Local-energy lower bounds in the ³Pᵉ sector of the two-electron ion with Z = 0.8

Two electrons move in continuous space around a fixed nucleus of charge 0.8. In atomic units,
H = p₁²/2 + p₂²/2 − 0.8/r₁ − 0.8/r₂ + 1/r₁₂.
The ³Pᵉ sector has L = 1, even parity and antisymmetry in the positions of 1 and 2. It has no s orbitals, so its continuum starts at E∞ = −0.08, the 2p energy of the one-electron ion. Bound the bottom E₁ of its spectrum from below without knowing any higher level, with gaps relative to |E∞|.

Bounds are rounded outwards (lower ones down, upper ones up). Gaps come from the printed numbers, as does the final percentage, which is rounded up.

Barta's inequality. Every function of the sector with L_z = 1 is A times a function of r₁, r₂, r₁₂, with wⱼ = xⱼ + iyⱼ and A = w₁z₂ − z₁w₂. Take φ = N exp(−S) with N = A, which needn't be normalizable. Writing ψ = φf gives ⟨H⟩ = ∫ |φ|² Σᵢ|∇ᵢf|²/(2mᵢ) + ⟨Hφ/φ⟩, so E₁ is at least the infimum of the local energy Hφ/φ = V + Σᵢ(ΔᵢS − |∇ᵢS|² + 2∇ᵢS·∇ᵢN/N)/(2mᵢ), as the kinetic energy annihilates N. The poles of the potential V cancel if S's slope in each distance is exactly that pair's reduced mass times its attraction, divided by 1 plus the order of N's zero where that pair meets, here 1 × 0.8/2 and −0.5 × 1/2. That gives S₀ = 0.4r₁ + 0.4r₂ − 0.25r₁₂ and, with θᵢ the angle at particle i,
Hφ/φ = −0.2225 + 0.1 cos θ₁ + 0.1 cos θ₂.
This is least on a straight line, since a stationary triangle would need all three cosines' coefficients to share a strict sign. With particle 1, 2 or 3 in the middle it is −0.2225, −0.2225 or −0.0225, so E₁ ≥ −0.2225. Dropping the repulsion gives −0.16, which is better. From above, 154 Hylleraas terms reach only −0.079770515, so the bound is E₁ ≤ E∞ ≤ −0.080000000.

Cubic corrections. Take S = S₀ + P/(ℓ² + r₁² + r₂²) with ℓ = 8, where the cubic P leaves those slopes unchanged wherever two particles meet. Hφ/φ is concave in P, so the best P solves a convex problem. Its terms were dropped one at a time, always the one least missed on a sample of triangles. The table admits them in the reverse order, and gives the best bound so far:
term added | E₁ ≥ | gap/|E∞|
(r₁ + r₂)(r₁r₂ − r₁₂²) | −0.2225 | 1.8
(r₁² + r₂²) | −0.201 | 1.5
(r₁³ + r₂³) | −0.1353 | 0.69
r₁₂³ | −0.1325 | 0.66
[r₁r₂(r₁ + r₂ − r₁₂) + r₁₂(r₁² + r₂²)/2] | −0.102 | 0.28
r₁₂² | −0.1014 | 0.27
With all the terms, ℓ = 4 gives −0.1051, ℓ = 20 gives −0.1072 and ℓ = 40 gives −0.1366.

Certificates. Clearing denominators turns Hφ/φ − E into a polynomial of degree 11, and its Bernstein coefficients are checked to be nonnegative on boxes of size and shape that cover all triangles, however large. With P's coefficients rounded, which can cost a little,
P = 3.39(r₁² + r₂²) − 0.217(r₁³ + r₂³) − 0.126(r₁ + r₂)(r₁r₂ − r₁₂²) proves E₁ ≥ −0.1357;
P = 5.93(r₁² + r₂²) − 0.358(r₁³ + r₂³) − 0.0982r₁₂³ − 0.207(r₁ + r₂)(r₁r₂ − r₁₂²) + 0.161[r₁r₂(r₁ + r₂ − r₁₂) + r₁₂(r₁² + r₂²)/2] proves E₁ ≥ −0.1024. On a few triangles, the local energy of S₀ compares as follows with that for the last P, whose three parts use the unrounded slopes:
r₁, r₂, r₁₂ | Hφ/φ for S₀ | S's three slopes | V | terms linear in S | quadratic term | Hφ/φ
3, 6, 3 | −0.223 | 0.516, 0.519, −0.165 | −0.067 | 0.288 | −0.294 | −0.073
3, 15, 12 | −0.223 | 0.417, 0.133, −0.0534 | −0.236667 | 0.267419 | −0.113996 | −0.083244
3, 15, 18 | −0.023 | 0.481, 0.183, −0.0813 | −0.264 | 0.326 | −0.085 | −0.023
6, 30, 30 | −0.115 | 0.433, 0.0159, −0.0217 | −0.127 | 0.140 | −0.093 | −0.080
9, 12, 15 | −0.083 | 0.330, 0.207, −0.0256 | −0.089 | 0.072 | −0.067 | −0.084
12, 15, 3 | −0.223 | 0.286, 0.177, −0.177 | 0.213 | −0.163 | −0.107 | −0.057

What holds the cubic bound down at ℓ = 8. The dual optimum (uncertified) is a distribution over the triangles where Hφ/φ is least, here with r₁ ≤ r₂. Each row merges nearby triangles and shows the heaviest:
weight | r₁, r₂, r₁₂
32% | infinitely large, as 0.21 : 0.82 : 1.00
25% | infinitely large, as ≈ 0 : 1.00 : 1.00 (flat)
22% | infinitely large, as 1.00 : 1.00 : ≈ 0 (flat)
13% | 8.3, 8.3, 15.2
8% | ≈ 0, 14.0, 14.0 (flat)
< 1% | all others

Higher degrees. Take S = S₀ + P/(ℓ² + r₁² + r₂²)ⁿ, with P of degree 2n + 1 and ℓ from a coarse scan:
n | coefficients | ℓ | E₁ ≥ | gap/|E∞| | seconds
1 | 6 | 8 | −0.1014 | 0.27 | 0.5
2 | 23 | 5 | −0.080000802 | 1.0e-5 | 2
At n = 2 the search stopped at its tolerance, 1e-5 of the energy.
So −0.080000802 ≤ E₁ ≤ −0.080000000. That doesn't decide whether the outer electron binds, but any binding is under 0.0011% of |E∞|.